Choosing N-representability conditions beyond P, Q and G: 7 electrons in 7 orbitals of the cyclohexadienyl radical with its C4–H10 bond stretched to 1.30 Å

The cyclohexadienyl radical (C₆H₇, SMILES C1=C[CH]C=CC1, with its heavy atoms numbered from the left), with its C4–H10 bond stretched from 1.08 to 1.30 Å. Bond lengths in Å: C1–C2, C4–C5 1.36. We keep 7 electrons in 7 atom-centred combinations of ROHF/6-31G orbitals of the doublet, and freeze the other 36. They are 1 = sp(C4→H10), 2 = s(H10), 3 = p(C1), 4 = p(C2), 5 = p(C4), 6 = p(C5), 7 = p(C3).

H = Σ h_pq E_pq + ½ Σ (pq|rs)(E_pq E_rs − δ_qr E_ps), where E_pq = a_p†a_q + b_p†b_q, and a and b annihilate up and down electrons. Our bounds are for this finite model, defined by these rounded integrals, with h_pq = h_qp, (pq|rs) = (qp|rs) = (rs|pq) and all others zero. All energies are in millihartree.
h11 = −2412, h22 = −1871, h33 = −1522, h44 = −1689, h55 = −2259, h66 = −1750, h77 = −1881, h12 = −288, h34 = −140, h35 = −12, h36 = 23, h37 = −6, h45 = 9, h46 = −12, h47 = −127, h56 = −123, h57 = −122, h67 = −9
(11|11) = 777, (11|22) = 445, (11|33) = 167, (11|44) = 192, (11|55) = 607, (11|66) = 307, (11|77) = 301, (22|22) = 761, (22|33) = 125, (22|44) = 142, (22|55) = 343, (22|66) = 214, (22|77) = 211, (33|33) = 588, (33|44) = 326, (33|55) = 178, (33|66) = 201, (33|77) = 203, (44|44) = 625, (44|55) = 203, (44|66) = 178, (44|77) = 316, (55|55) = 627, (55|66) = 326, (55|77) = 316, (66|66) = 588, (66|77) = 203, (77|77) = 592
(12|12) = 11, (15|15) = 64, (16|16) = 1, (17|17) = 1, (25|25) = 3, (34|34) = 6, (36|36) = 1, (37|37) = 1, (47|47) = 4, (56|56) = 6, (57|57) = 4, (67|67) = 1
(11|12) = −9, (11|34) = −1, (11|35) = −1, (11|36) = −2, (11|37) = 3, (11|47) = −3, (11|56) = −18, (11|57) = −10, (11|67) = 5, (22|12) = 8, (22|34) = −1, (22|36) = −1, (22|37) = 1, (22|45) = −1, (22|47) = −2, (22|56) = −4, (22|57) = −3, (22|67) = 2, (33|12) = −3, (33|34) = −11, (33|36) = −7, (33|37) = 10, (33|45) = 1, (33|46) = 2, (33|47) = −5, (33|57) = 1, (33|67) = 1, (44|12) = −4, (44|34) = −14, (44|36) = −2, (44|37) = 6, (44|47) = −6, (44|56) = −1, (44|57) = −2, (44|67) = 4, (55|12) = −16, (55|34) = −1, (55|36) = −2, (55|37) = 4, (55|47) = −2, (55|56) = −13, (55|57) = −6, (55|67) = 6, (66|12) = −6, (66|35) = 1, (66|36) = −7, (66|37) = 1, (66|45) = 1, (66|47) = 1, (66|56) = −10, (66|57) = −5, (66|67) = 10, (77|12) = −5, (77|34) = −5, (77|35) = −1, (77|37) = 10, (77|46) = −1, (77|47) = −5, (77|56) = −5, (77|57) = −5, (77|67) = 10
(12|56) = 1, (12|57) = 1, (15|16) = −5, (15|17) = −4, (15|25) = 2, (15|26) = 1, (34|37) = −1, (37|47) = −1, (56|67) = −1, (57|67) = −1

How cheaply can we bound the energy E of the lowest doublet to within 0.5? The variational 2-RDM (two-electron reduced density matrix) lower bound, or bootstrap, is a semidefinite program. Its unknowns are the one- and two-body moments (expectation values), and it minimizes ⟨H⟩ under conditions that the true state meets. The moments that it finds, the minimizer, need not be those of any state. They can be taken real, and averaged over spin rotations and the changes of orbitals' signs that leave H unchanged. For an open shell, averaging over rotations makes the program smaller but the bound weaker. We start with the sum rules ⟨N⟩ = 7, ⟨E_pq N⟩ = 7⟨E_pq⟩ and ⟨S²⟩ = ¾, and with ⟨O†O⟩ ≥ 0 for every O that removes two electrons (the P condition), adds two (Q) or moves one (G). At each step we try further conditions, going on to larger ones, up to a limit, if none gains much. We shortlist them by their results, and from that list keep the cheapest that meets the target, or else the cheapest that gains at least two thirds as much as the best.

For orbital 1, say, α1 = a1†a1, β1 = b1†b1, α1′ = 1 − α1, n1 = E11, q1 = n1 − 1, S1 is its spin, and s1 projects on single occupation. A configuration lists the number of electrons in each orbital. The upper bound comes from a trial state, here the lowest doublet eigenvector, at −8948.26. Its main configurations, with their weights rounded down, are 1111111 23.9%, 2011111 8.5%, 0211111 6.1%, 1102111 4.6%, 1111201 4.5%, 1120111 4.1%. Numbers are computed in floating point unless they are called proved. Proved bounds are rounded outwards. Unproved energies and gains can be off by 1 in their last digit, as we round them so that they add up. Working uses the printed numbers, an expectation value given without working uses the unrounded moments, and a 0 may be a small number rounded.

Step 1. P, Q and G give −8959.64, which leaves a gap of 11.38. We show a few of the moments, rounded, in units of 10⁻⁴. We mostly pick ones that differ a lot from the trial state's, or that a test below depends on.
moment | meaning | trial state | minimizer
S1·S2 | spin correlation of sp(C4→H10) and s(H10) | −4615 | −4658
S1·S5 | spin correlation of sp(C4→H10) and p(C4) | 211 | 367
S2·S5 | spin correlation of s(H10) and p(C4) | −227 | −390
S2·S6 | spin correlation of s(H10) and p(C5) | 182 | 286
S2·S7 | spin correlation of s(H10) and p(C3) | 78 | 196
S5·S7 | spin correlation of p(C4) and p(C3) | −1752 | −2125
E75 | an electron from p(C4) to p(C3) | 4699 | 4886
Against the trial state, the minimizer changes the terms of H that move no electrons by −14.7. Among the others, it saves most on moving an electron from p(C4) to p(C3) (−5.5), then an electron from p(C2) to p(C3) (−2.5).

Erdahl's T1 condition is ⟨O†O + OO†⟩ ≥ 0 for any sum O of products of three annihilators. The three-body terms cancel. T2 is like T1, but for products of a creator followed by two annihilators. The negative eigenvalues of the whole T1 matrix, over spin orbitals, add up to −3782 in those units, with most weight on products of the orbitals 567 (11%), 347 (10%), 356 (4%) and 346 (4%). Those of T2 add up to −16494, led by 5†57 (3%), 5†56 (2%), 4†47 (2%) and 7†56 (2%).

To find the numbered tests, we scan thousands of simple inequalities at the minimizer, and pick a few that it breaks, favouring short ones with a large estimated gain.

(1) Let T = S1 + S2, the spin of sp(C4→H10) and s(H10), and R = S − T. They must couple to spin ½, so T·S = ½(S² + T² − R²) is 0 if T² = 0, and otherwise has these ranges: T² = ¾, −¼ to ¾; T² = 2, −½ to 1. So T² − T·S ≥ 0.
⟨T·R⟩ = ⟨S1·S3 + S1·S4 + S1·S5 + S1·S6 + S1·S7 + S2·S3 + S2·S4 + S2·S5 + S2·S6 + S2·S7⟩ = −10 + 21 + 367 + (−205) + (−117) + 79 + (−31) + (−390) + 286 + 196 = 196
With T·S = T² + T·R, ⟨T² − T·S⟩ = ⟨−T·R⟩ = −196, which is impossible. The trial state gives 36. Mixing in 196/232 ≈ 84% of the trial state would repair it, so alone it can close at most that much of the gap.

(2) This tests the spins and occupations of sp(C4→H10), s(H10) and p(C4) with the T2 operators u = b1†a1a2 and v = b5†a2a5, writing (u,v) for ⟨u†v + vu†⟩.
(u,u) = ⟨α1β1′α2 + α1′β1α2′⟩ = ⟨½ s1 + ⅔ S1·S2⟩ = ½(6214) + ⅔(−4658) ≈ 1.7
(v,v) = ⟨α2α5β5′ + α2′α5′β5⟩ = ⟨½ s5 + ⅔ S2·S5⟩ = ½(6694) + ⅔(−390) = 3087
(u,v) = ⟨a1†b5†b1a5⟩ = ⟨−⅔ S1·S5⟩ = −⅔(367) ≈ −245
For O = 14u + v, (O,O) = 196(1.7) + 3087 + 28(−245) ≈ −3440, which is impossible. The trial state gives 1285.

(3) An odd number of electrons in p(C5) leaves a net spin. With Y = q6 and T = 2 S1 + 2 S2 − S6, Y + 2Tz is odd, so its square is at least 1, and averaging over rotations gives 3Y² + 4T² ≥ 3.
⟨Y²⟩ = ⟨1 − s6⟩ = 10000 − 7426 = 2574
⟨T²⟩ = ⟨3 s1 + 3 s2 + ¾ s6 + 8 S1·S2 − 4 S1·S6 − 4 S2·S6⟩ = 3(6214) + 3(6222) + ¾(7426) + 8(−4658) − 4(−205) − 4(286) = 5289.5
⟨3Y² + 4T² − 3⟩ = 3(2574) + 4(5289.5) − 30000 = −1120, which is impossible. The trial state gives 729. So alone it can close at most 1120/1849 ≈ 61% of the gap.

Braces limit O to some orbitals. Three sets in braces give the orbitals for each of O's three factors. Doublet or quartet limits O to that spin. We can ask that a few orbitals have a positive reduced density matrix, with only the electron numbers and spins that the other orbitals can complete. Its higher moments are new unknowns, shared with any other condition on those orbitals.
A condition's cost is its number of Lagrange multipliers: one for an equation or inequality, and r(r + 1)/2 for each spin block with r rows, which makes 3724 for P, Q and G. Its least eigenvalue is that of its matrix at the current minimizer, in the moments' units, with a row for each distinct product of operators. Its gain is the rise in the bound when we add it and solve again. A density matrix has a row for each allowed state. Higher moments are chosen to make the least eigenvalue as large as possible, even where kept conditions share them.
To search for good orbitals for a type of condition, we estimate the gains of many choices, solve with up to three of the most promising, and list the best. Other candidates may just take the orbitals of a numbered test. In all we solve with 16 conditions, and list 10.
condition | cost | least eigenvalue | gain
(3) alone | 1 | – | 0.31
(1) alone | 1 | – | 0.41
(2) with any coefficients | 3 | −18 | 0.55
(1) for every choice of orbitals | 21 | – | 0.41
T1 on {1,2,5} | 37 | −17 | 1.06
T1 on {3}{4,5}{3,6,7} | 65 | −106 | 1.47
density matrix of {1,2,5} | 105 | −3.0 | 1.75
(3) for every choice of orbitals | 105 | – | 0.37
T2 on {6,7}†{4,5}{6,7} | 172 | −86 | 0.37
doublet T2 on {3,4}†{5,6}{4,6,7} | 253 | −74 | 0.18
We keep T1 on {3}{4,5}{3,6,7}, and the gap falls to 9.91.

Step 2.
moment | meaning | trial state | minimizer
S2·S5 | spin correlation of s(H10) and p(C4) | −227 | −390
S2·S6 | spin correlation of s(H10) and p(C5) | 182 | 278
S5·S7 | spin correlation of p(C4) and p(C3) | −1752 | −2123
S6·S7 | spin correlation of p(C5) and p(C3) | 1040 | 1001
E75 | an electron from p(C4) to p(C3) | 4699 | 4926

The negative eigenvalues of T1 add up to −2967, led by 567 (13%), 456 (6%), 127 (5%) and 126 (4%). Those of T2 add up to −12391, led by 5†56 (4%), 5†57 (3%), 6†56 (3%) and 7†56 (2%).

(4) An odd number of electrons in p(C4), p(C5) and p(C3) leaves a net spin. With Y = q5 + q6 + q7 and T = S5 + S6 + S7, Y + 2Tz is odd, so 3Y² + 4T² ≥ 3.
⟨Y²⟩ = ⟨3 − s5 − s6 − s7 + 2 q5q6 + 2 q5q7 + 2 q6q7⟩ = 30000 − 6663 − 7443 − 7569 + 2(−2167) + 2(−1124) + 2(−116) = 1511
⟨T²⟩ = ⟨¾ s5 + ¾ s6 + ¾ s7 + 2 S5·S6 + 2 S5·S7 + 2 S6·S7⟩ = ¾(6663) + ¾(7443) + ¾(7569) + 2(−3974) + 2(−2123) + 2(1001) ≈ 6064
⟨3Y² + 4T² − 3⟩ = 3(1511) + 4(6064) − 30000 = −1211, which is impossible. The trial state gives 975. So alone it can close at most 1211/2186 ≈ 55% of the gap.

(5) This tests the spins and occupations of sp(C4→H10), s(H10) and p(C5) with the T2 operators u = a6†a1a2 and v = b6†a1b2.
(u,u) = ⟨α1α2α6′ + α1′α2′α6⟩ = ⟨¼ + ¼ q1q2 − ¼ q1q6 − ¼ q2q6 + ⅓ S1·S2 − ⅓ S1·S6 − ⅓ S2·S6⟩ = 2500 + ¼(−3784) − ¼(212) − ¼(−209) + ⅓(−4653) − ⅓(−206) − ⅓(278) = −21.75, which is already impossible
(v,v) = ⟨α1β2β6′ + α1′β2′β6⟩ = ⟨¼ + ¼ q1q2 − ¼ q1q6 − ¼ q2q6 − ⅓ S1·S2 + ⅓ S1·S6 − ⅓ S2·S6⟩ = 2500 + ¼(−3784) − ¼(212) − ¼(−209) − ⅓(−4653) + ⅓(−206) − ⅓(278) ≈ 2943
(u,v) = ⟨a2†b6†b2a6⟩ = ⟨−⅔ S2·S6⟩ = −⅔(278) ≈ −185
For O = 19u + v, (O,O) = 361(−21.75) + 2943 + 38(−185) ≈ −11939, which is impossible. The trial state gives 2454. So alone it can close at most 11939/14393 ≈ 83% of the gap.

T2′ extends T2 by letting each of its two squares add its own single annihilators, on any of the same orbitals, to O.
We solve with 17 conditions, and list 9.
condition | cost | least eigenvalue | gain
(5) alone | 1 | – | 0.33
(4) alone | 1 | – | 0.23
T2 on {6}†{1}{2} | 4 | −58 | 0.34
density matrix of {1,2} | 15 | −0.79 | 0.02
(4) for every choice of orbitals | 35 | – | 0.32
T1 on {1}{2,6}{1,2,5} | 51 | −57 | 1.01
T2′ on {1,2} | 81 | −0.97 | 0.00
density matrices of {1,2,5} and {5,6,7} | 210 | −7.3 | 3.10
T1 on {4,5,6,7} | 220 | −91 | 1.57
We keep the density matrices of {1,2,5} and {5,6,7}, and the gap falls to 6.81.

Step 3.
moment | meaning | trial state | minimizer
S1·S3 | spin correlation of sp(C4→H10) and p(C1) | −30 | 6
S2·S3 | spin correlation of s(H10) and p(C1) | 28 | 98
S2·S7 | spin correlation of s(H10) and p(C3) | 78 | 172
S5·S7 | spin correlation of p(C4) and p(C3) | −1752 | −1947
E75 | an electron from p(C4) to p(C3) | 4699 | 4889

The negative eigenvalues of T1 add up to −2689, led by 567 (9%), 123 (5%), 127 (4%) and 126 (4%). Those of T2 add up to −11175, led by 5†56 (2%), 6†56 (2%), 5†67 (2%) and 7†56 (2%).

(6) An odd number of electrons in sp(C4→H10), s(H10) and p(C1) leaves a net spin. With Y = q1 + q2 + q3 and T = S1 + S2 − S3, Y + 2Tz is odd, so 3Y² + 4T² ≥ 3.
⟨Y²⟩ = ⟨3 − s1 − s2 − s3 + 2 q1q2 + 2 q1q3 + 2 q2q3⟩ = 30000 − 6177 − 6177 − 7302 + 2(−3813) + 2(24) + 2(−37) = 2692
⟨T²⟩ = ⟨¾ s1 + ¾ s2 + ¾ s3 + 2 S1·S2 − 2 S1·S3 − 2 S2·S3⟩ = ¾(6177) + ¾(6177) + ¾(7302) + 2(−4605) − 2(6) − 2(98) = 5324
⟨3Y² + 4T² − 3⟩ = 3(2692) + 4(5324) − 30000 = −628, which is impossible. The trial state gives 165.

(7) This tests the spins and occupations of sp(C4→H10), s(H10) and p(C3) with the T2 operators u = a7†a1a2, v = b7†a1b2 and w = b7†b1a2.
(u,u) = ⟨α1α2α7′ + α1′α2′α7⟩ = ⟨¼ + ¼ q1q2 − ¼ q1q7 − ¼ q2q7 + ⅓ S1·S2 − ⅓ S1·S7 − ⅓ S2·S7⟩ = −20, which is already impossible
(v,v) = ⟨α1β2β7′ + α1′β2′β7⟩ = ⟨¼ + ¼ q1q2 − ¼ q1q7 − ¼ q2q7 − ⅓ S1·S2 + ⅓ S1·S7 − ⅓ S2·S7⟩ = 2997
(w,w) = ⟨β1α2β7′ + β1′α2′β7⟩ = ⟨¼ + ¼ q1q2 − ¼ q1q7 − ¼ q2q7 − ⅓ S1·S2 − ⅓ S1·S7 + ⅓ S2·S7⟩ = 3164
(u,v) = ⟨a2†b7†b2a7⟩ = ⟨−⅔ S2·S7⟩ = −115
(u,w) = ⟨a1†b7†b1a7⟩ = ⟨−⅔ S1·S7⟩ = 52
(v,w) = ⟨−a1†b2†b1a2⟩ = ⟨⅔ S1·S2⟩ = −3070
For O = 2u + v + w, (O,O) = 4(−20) + 2997 + 3164 + 4(−115) + 4(52) + 2(−3070) = −311, which is impossible. The trial state gives 61. So alone it can close at most 311/372 ≈ 84% of the gap.

The Brillouin conditions are ⟨[H, E_pq]⟩ = 0, which holds in any eigenstate.
We solve with 30 conditions, and list 12. From a long list like this one we also drop some at random, but never the best of all.
condition | cost | least eigenvalue | gain
(7) alone | 1 | – | 0.05
(7) with any coefficients | 6 | −55 | 0.06
density matrix of {1,3} | 15 | 320 | 0.00
Brillouin conditions | 21 | – | 0.11
T1 on {1,2,6} | 37 | −47 | 0.06
T2′ on {1,2} | 81 | 2.5 | 0.00
density matrix of {1,2,3} | 105 | −6.4 | 0.05
density matrix of {1,2,6} | 105 | −5.0 | 0.08
T1 on {6}{3,4,5,6}{4,5,6,7} | 192 | −57 | 1.27
T1 on {4,5,6,7} | 220 | −48 | 1.24
T1 on {3,4,5,6,7} | 875 | −93 | 3.42
quartet T2 on {3,4,5,6,7} | 1275 | −105 | 2.11
We keep T1 on {3,4,5,6,7}, and the gap falls to 3.39.

Step 4.
moment | meaning | trial state | minimizer
S2·S5 | spin correlation of s(H10) and p(C4) | −227 | −312
S2·S6 | spin correlation of s(H10) and p(C5) | 182 | 261
S3·S5 | spin correlation of p(C1) and p(C4) | −439 | −554
E75 | an electron from p(C4) to p(C3) | 4699 | 4755
E25E62 | electrons from p(C4) to s(H10) and from s(H10) to p(C5) | −3624 | −3534
Against the trial state, the minimizer changes the terms of H that move no electrons by −4.8. Among the others, it saves most on moving an electron from p(C4) to p(C3) (−1.7), then an electron from p(C2) to p(C3) (−0.8).

The negative eigenvalues of T1 add up to −1133, led by 126 (10%), 127 (8%), 125 (7%) and 123 (6%). Those of T2 add up to −5238, led by 1†12 (3%), 2†12 (3%), 6†12 (3%) and 5†12 (2%).

(8) This tests the amplitude for moving an electron from p(C4) to p(C5) with the T2 operators u = E62a1, v = E61a2, w = E51a2 and x = E52a1.
(u,u) = ⟨½ + ½ q1q2 − ½ q1q6 − ½ q2q6 − 2 S2·S6⟩ = 2582
(v,v) = ⟨½ + ½ q1q2 − ½ q1q6 − ½ q2q6 − 2 S1·S6⟩ = 3531
(w,w) = ⟨½ + ½ q1q2 − ½ q1q5 − ½ q2q5 − 2 S1·S5⟩ = 2534
(x,x) = ⟨½ + ½ q1q2 − ½ q1q5 − ½ q2q5 − 2 S2·S5⟩ = 3725
(u,v) = ⟨−¼ − ¼ q1q2 + ¼ q1q6 + ¼ q2q6 − S1·S2 + S1·S6 + S2·S6⟩ = 3101
(u,w) = ⟨−½ E65 − ½ E15E61 − ½ E25E62⟩ = −46
(u,x) = ⟨½ E65 − ½ E65q1 + E25E62⟩ = 44
(v,w) = ⟨½ E65 − ½ E65q2 + E15E61⟩ = 43
(v,x) = ⟨−½ E65 − ½ E15E61 − ½ E25E62⟩ = −46
(w,x) = ⟨−¼ − ¼ q1q2 + ¼ q1q5 + ¼ q2q5 − S1·S2 + S1·S5 + S2·S5⟩ = 3026
For O = 7u − 6v + 4w − 3x, (O,O) = 49(2582) + 36(3531) + 16(2534) + 9(3725) − 84(3101) + 56(−46) − 42(44) − 48(43) + 36(−46) − 24(3026) = −13549, which is impossible. The trial state gives 3491. So alone it can close at most 13549/17040 ≈ 80% of the gap.

We solve with 14 conditions, and list 8.
condition | cost | least eigenvalue | gain
(8) alone | 1 | – | 0.01
density matrices of {1,2,3}, {1,2,6} and {1,2,7} | 315 | −3.6 | 0.06
T1 on {2,6}{5,6,7}{1,2,5,6} | 423 | −69 | 0.06
density matrix of {1,2,5,6} | 943 | −1.5 | 0.16
density matrix of {4,5,6,7} | 943 | −0.53 | 0.96
T2 on {1,2,4,5,6,7}†{1,2}{1,4} | 1074 | −54 | 0.04
quartet T2 on {3,4,5,6,7} | 1275 | −45 | 0.40
doublet T2 on {1,2,3,4,5,6,7}†{1,2}{1,2,6} | 1596 | −69 | 0.15
We keep the density matrix of {4,5,6,7}, and the gap falls to 2.43.

Step 5.
moment | meaning | trial state | minimizer
S1·S5 | spin correlation of sp(C4→H10) and p(C4) | 211 | 298
S2·S5 | spin correlation of s(H10) and p(C4) | −227 | −331
E74 | an electron from p(C2) to p(C3) | 4728 | 4764
E75 | an electron from p(C4) to p(C3) | 4699 | 4716
E25E62 | electrons from p(C4) to s(H10) and from s(H10) to p(C5) | −3624 | −3530

The negative eigenvalues of T1 add up to −923, led by 127 (10%), 125 (10%), 126 (10%) and 166 (7%). Those of T2 add up to −4288, led by 1†12 (4%), 2†12 (3%), 5†12 (3%) and 6†12 (3%).

(9) This tests the amplitude for moving an electron from p(C4) to p(C5) with the T2 operators u = b5†a1a2, v = b6†a1a2 and w = b7†a1a2.
(u,u) = ⟨α1α2β5′ + α1′α2′β5⟩ = ⟨¼ + ¼ q1q2 − ¼ q1q5 − ¼ q2q5 + ⅓ S1·S2 + ⅓ S1·S5 + ⅓ S2·S5⟩ = 4
(v,v) = ⟨α1α2β6′ + α1′α2′β6⟩ = ⟨¼ + ¼ q1q2 − ¼ q1q6 − ¼ q2q6 + ⅓ S1·S2 + ⅓ S1·S6 + ⅓ S2·S6⟩ = 18
(w,w) = ⟨α1α2β7′ + α1′α2′β7⟩ = ⟨¼ + ¼ q1q2 − ¼ q1q7 − ¼ q2q7 + ⅓ S1·S2 + ⅓ S1·S7 + ⅓ S2·S7⟩ = 29
(u,v) = ⟨b6†b5 − b6†b5α1 − b6†b5α2⟩ = ⟨−⅙ E65 − ⅓ E65q1 − ⅓ E65q2 − ⅙ E15E61 − ⅙ E25E62⟩ = −22
(u,w) = ⟨b7†b5 − b7†b5α1 − b7†b5α2⟩ = ⟨−⅙ E75 − ⅓ E75q1 − ⅓ E75q2 − ⅙ E15E71 − ⅙ E25E72⟩ = −13
(v,w) = ⟨b7†b6 − b7†b6α1 − b7†b6α2⟩ = ⟨−⅙ E76 − ⅓ E76q1 − ⅓ E76q2 − ⅙ E16E71 − ⅙ E26E72⟩ = −13
For O = 3u + 2v + w, (O,O) = 9(4) + 4(18) + 29 + 12(−22) + 6(−13) + 4(−13) = −257, which is impossible. The trial state gives 30.

We solve with 18 conditions, and list 10.
condition | cost | least eigenvalue | gain
T2 on {5,6,7}†{1}{2} | 27 | −34 | 0.04
T2 on {1,2,5,6,7}†{2}{1,2,5} | 380 | −40 | 0.05
T2′ on {1,2,7} | 606 | −23 | 0.00
T1 on {1,2,5,6,7} | 875 | −57 | 0.08
density matrix of {3,4,5,7} | 943 | −0.40 | 0.75
quartet T2 on {3,4,5,6,7} | 1275 | −27 | 0.21
T1 on {1,6}{1,2,5}{1,2,3,4,6,7} | 1415 | −53 | 0.13
doublet T2 on {1,2,5,6,7}†{1,2}{1,5,6} | 1540 | −48 | 0.07
density matrices of {3,4,5,7} and {3,4,6,7} | 1886 | −0.51 | 1.10
T1 on {1,2,3,5,6,7} | 2695 | −68 | 0.13
We keep the density matrix of {3,4,5,7}, and the gap falls to 1.68.

Step 6.
moment | meaning | trial state | minimizer
S1·S5 | spin correlation of sp(C4→H10) and p(C4) | 211 | 292
S2·S5 | spin correlation of s(H10) and p(C4) | −227 | −323
E75 | an electron from p(C4) to p(C3) | 4699 | 4727
E51² | a pair from sp(C4→H10) to p(C4) | −74 | −113
E25E62 | electrons from p(C4) to s(H10) and from s(H10) to p(C5) | −3624 | −3533

The negative eigenvalues of T1 add up to −926, led by 126 (11%), 125 (10%), 127 (9%) and 166 (6%). Those of T2 add up to −3841, led by 1†12 (4%), 2†12 (4%), 6†12 (3%) and 5†12 (3%).

(10) This tests the amplitude for moving an electron from p(C4) to p(C5) with the T2 operators u = b5†a1a2, v = b6†a1a2 and w = b7†a1a2.
(u,u) = ⟨α1α2β5′ + α1′α2′β5⟩ = ⟨¼ + ¼ q1q2 − ¼ q1q5 − ¼ q2q5 + ⅓ S1·S2 + ⅓ S1·S5 + ⅓ S2·S5⟩ = 4
(v,v) = ⟨α1α2β6′ + α1′α2′β6⟩ = ⟨¼ + ¼ q1q2 − ¼ q1q6 − ¼ q2q6 + ⅓ S1·S2 + ⅓ S1·S6 + ⅓ S2·S6⟩ = 22
(w,w) = ⟨α1α2β7′ + α1′α2′β7⟩ = ⟨¼ + ¼ q1q2 − ¼ q1q7 − ¼ q2q7 + ⅓ S1·S2 + ⅓ S1·S7 + ⅓ S2·S7⟩ = 22
(u,v) = ⟨b6†b5 − b6†b5α1 − b6†b5α2⟩ = ⟨−⅙ E65 − ⅓ E65q1 − ⅓ E65q2 − ⅙ E15E61 − ⅙ E25E62⟩ = −20
(u,w) = ⟨b7†b5 − b7†b5α1 − b7†b5α2⟩ = ⟨−⅙ E75 − ⅓ E75q1 − ⅓ E75q2 − ⅙ E15E71 − ⅙ E25E72⟩ = −12
(v,w) = ⟨b7†b6 − b7†b6α1 − b7†b6α2⟩ = ⟨−⅙ E76 − ⅓ E76q1 − ⅓ E76q2 − ⅙ E16E71 − ⅙ E26E72⟩ = −14
For O = 4u + 3v + 2w, (O,O) = 16(4) + 9(22) + 4(22) + 24(−20) + 16(−12) + 12(−14) = −490, which is impossible. The trial state gives 67.

We solve with 15 conditions, and list 11.
condition | cost | least eigenvalue | gain
(10) with any coefficients | 6 | −17 | 0.03
Brillouin conditions | 21 | – | 0.01
density matrices of {1,2,3}, {1,2,4}, {1,2,6} and {1,2,7} | 420 | −2.4 | 0.05
T1 on {1,2,5,6,7} | 875 | −61 | 0.08
density matrix of {3,4,6,7} | 943 | −0.35 | 0.35
T1 on {1,2,5}{1,3,6,7}{3,5,6,7} | 1730 | −62 | 0.08
quartet T2 on {1,2,5,6,7}†{1,5,6}{2,3,5,6,7} | 1830 | −34 | 0.07
density matrices of {3,4,5,7} and {3,4,6,7} | 1886 | −0.35 | 0.35
all of T1 | 6958 | −69 | 0.28
T2 on {1,2,5,6,7}†{2,5,6,7}{1,2,3,5,7} | 14575 | −69 | 0.11
T2 on {1,2,3,5,6,7}†{1,2,5,7}{1,2,4,5,6,7} | 22098 | −77 | 0.19
We keep the density matrix of {3,4,6,7}, and the gap falls to 1.33.

Step 7.
moment | meaning | trial state | minimizer
S1·S5 | spin correlation of sp(C4→H10) and p(C4) | 211 | 299
S2·S5 | spin correlation of s(H10) and p(C4) | −227 | −332
E75 | an electron from p(C4) to p(C3) | 4699 | 4710
E51² | a pair from sp(C4→H10) to p(C4) | −74 | −103
E25E62 | electrons from p(C4) to s(H10) and from s(H10) to p(C5) | −3624 | −3540
Against the trial state, the minimizer changes the terms of H that move no electrons by −2.66. Among the others, it saves most on moving an electron from p(C4) to p(C3) (−0.40), then a pair from sp(C4→H10) to p(C4) (−0.18).

The negative eigenvalues of T1 add up to −942, led by 125 (10%), 126 (10%), 127 (8%) and 166 (6%). Those of T2 add up to −4109, led by 2†12 (4%), 1†12 (4%), 6†12 (3%) and 5†12 (3%).

(11) This tests the amplitude for moving an electron from p(C4) to p(C5) with the T2 operators u = b5†a1a2 and v = b6†a1a2.
(u,u) = ⟨α1α2β5′ + α1′α2′β5⟩ = ⟨¼ + ¼ q1q2 − ¼ q1q5 − ¼ q2q5 + ⅓ S1·S2 + ⅓ S1·S5 + ⅓ S2·S5⟩ = 3
(v,v) = ⟨α1α2β6′ + α1′α2′β6⟩ = ⟨¼ + ¼ q1q2 − ¼ q1q6 − ¼ q2q6 + ⅓ S1·S2 + ⅓ S1·S6 + ⅓ S2·S6⟩ = 19
(u,v) = ⟨b6†b5 − b6†b5α1 − b6†b5α2⟩ = ⟨−⅙ E65 − ⅓ E65q1 − ⅓ E65q2 − ⅙ E15E61 − ⅙ E25E62⟩ = −22
For O = 2u + v, (O,O) = 4(3) + 19 + 4(−22) = −57, which is impossible. The trial state gives 10. So alone it can close at most 57/67 ≈ 85% of the gap.

condition | cost | least eigenvalue | gain
(11) alone | 1 | – | 0.02
(11) with any coefficients | 3 | −13 | 0.02
Brillouin conditions | 21 | – | 0.01
density matrices of {3,4,5,7} and {3,4,6,7} | 1886 | 0 | 0.00
all of T1 | 6958 | −73 | 0.17
T2′ on {1,4,5,6,7} | 10455 | −24 | 0.43
doublet T2 on {1,2,5,6,7}†{1,2,5,7}{2,4,5,6,7} | 12090 | −66 | 0.10
The last addition has cut the gain of the density matrices of {3,4,5,7} and {3,4,6,7} from 0.35 to 0.00. We keep T2′ on {1,4,5,6,7}, and the gap falls to 0.90.

Step 8.
moment | meaning | trial state | minimizer
S1·S4 | spin correlation of sp(C4→H10) and p(C2) | 17 | 66
S1·S7 | spin correlation of sp(C4→H10) and p(C3) | −83 | −137
E74 | an electron from p(C2) to p(C3) | 4728 | 4743
E65q1 | an electron from p(C4) to p(C5), times excess electrons in sp(C4→H10) | 528 | 554
E25E62 | electrons from p(C4) to s(H10) and from s(H10) to p(C5) | −3624 | −3572

The negative eigenvalues of T1 add up to −797, led by 126 (9%), 127 (9%), 125 (8%) and 124 (8%). Those of T2 add up to −3144, led by 1†12 (4%), 2†12 (4%), 6†12 (4%) and 5†12 (3%).

(12) This tests the amplitude for moving an electron from p(C4) to p(C5) with the T2 operators u = b5†a1a2, v = b6†a1a2 and w = b4†a1a2.
(u,u) = ⟨α1α2β5′ + α1′α2′β5⟩ = ⟨¼ + ¼ q1q2 − ¼ q1q5 − ¼ q2q5 + ⅓ S1·S2 + ⅓ S1·S5 + ⅓ S2·S5⟩ = 3
(v,v) = ⟨α1α2β6′ + α1′α2′β6⟩ = ⟨¼ + ¼ q1q2 − ¼ q1q6 − ¼ q2q6 + ⅓ S1·S2 + ⅓ S1·S6 + ⅓ S2·S6⟩ = 3
(w,w) = ⟨α1α2β4′ + α1′α2′β4⟩ = ⟨¼ + ¼ q1q2 − ¼ q1q4 − ¼ q2q4 + ⅓ S1·S2 + ⅓ S1·S4 + ⅓ S2·S4⟩ = 23
(u,v) = ⟨b6†b5 − b6†b5α1 − b6†b5α2⟩ = ⟨−⅙ E65 − ⅓ E65q1 − ⅓ E65q2 − ⅙ E15E61 − ⅙ E25E62⟩ = −15
(u,w) = ⟨b5†b4 − b5†b4α1 − b5†b4α2⟩ = ⟨−⅙ E54 − ⅓ E54q1 − ⅓ E54q2 − ⅙ E14E51 − ⅙ E24E52⟩ = −8
(v,w) = ⟨b6†b4 − b6†b4α1 − b6†b4α2⟩ = ⟨−⅙ E64 − ⅓ E64q1 − ⅓ E64q2 − ⅙ E14E61 − ⅙ E24E62⟩ = −4
For O = 3u + 3v + w, (O,O) = 9(3) + 9(3) + 23 + 18(−15) + 6(−8) + 6(−4) = −265, which is impossible. The trial state gives 46.

condition | cost | least eigenvalue | gain
(12) with any coefficients | 6 | −14 | 0.01
Brillouin conditions | 21 | – | 0.00
T2 on {4,5,6}†{1}{2} | 27 | −25 | 0.02
density matrices of {1,2,3}, {1,2,4}, {1,2,6} and {1,2,7} | 420 | −2.3 | 0.02
all of T1 | 6958 | −56 | 0.15
doublet T2 on {1,2,4,5,6,7}†{1,2,3,5,6,7}{1,2,4,5,6,7} | 39903 | −80 | 0.12
We keep all of T1, and the gap falls to 0.75.

We stop here, at our limit of eight steps.

These eight additions cost 21392, and fall short of the target. Leaving out each addition in turn would lose 0.00, 0.11, 0.00, 0.18, 0.34, 0.29, 0.41 and 0.15. For comparison, P, Q and G would leave 3.01 with all of T1 at a cost of 6958, or 0.43 with all of T2′ at a cost of 74781.

For the member of the multiplet with Sz = S, which S₊ annihilates, instead of the average over rotations, P, Q and G alone would cost 10675 and leave an energy gap of 5.55.

For the conditions that we kept, the Lagrange multipliers write H as a constant plus terms with nonnegative expectation values (a sum-of-squares certificate, too long to print). Rounding them and the trial state, checking in exact arithmetic and rounding the result outwards proves −8949.02 ≤ E ≤ −8948.26.
Evaluating the certificate in the trial state shows where the remaining gap is, rounded so as to add up: 0.02 in P, 0.01 in Q, 0.26 in G, 0.02 in the density matrices of {1,2,5} and {5,6,7}, 0.09 in the density matrix of {4,5,6,7}, 0.04 in the density matrix of {3,4,5,7}, 0.02 in the density matrix of {3,4,6,7}, 0.19 in T2′ on {1,4,5,6,7} and 0.10 in all of T1. The other conditions have under 0.01 each.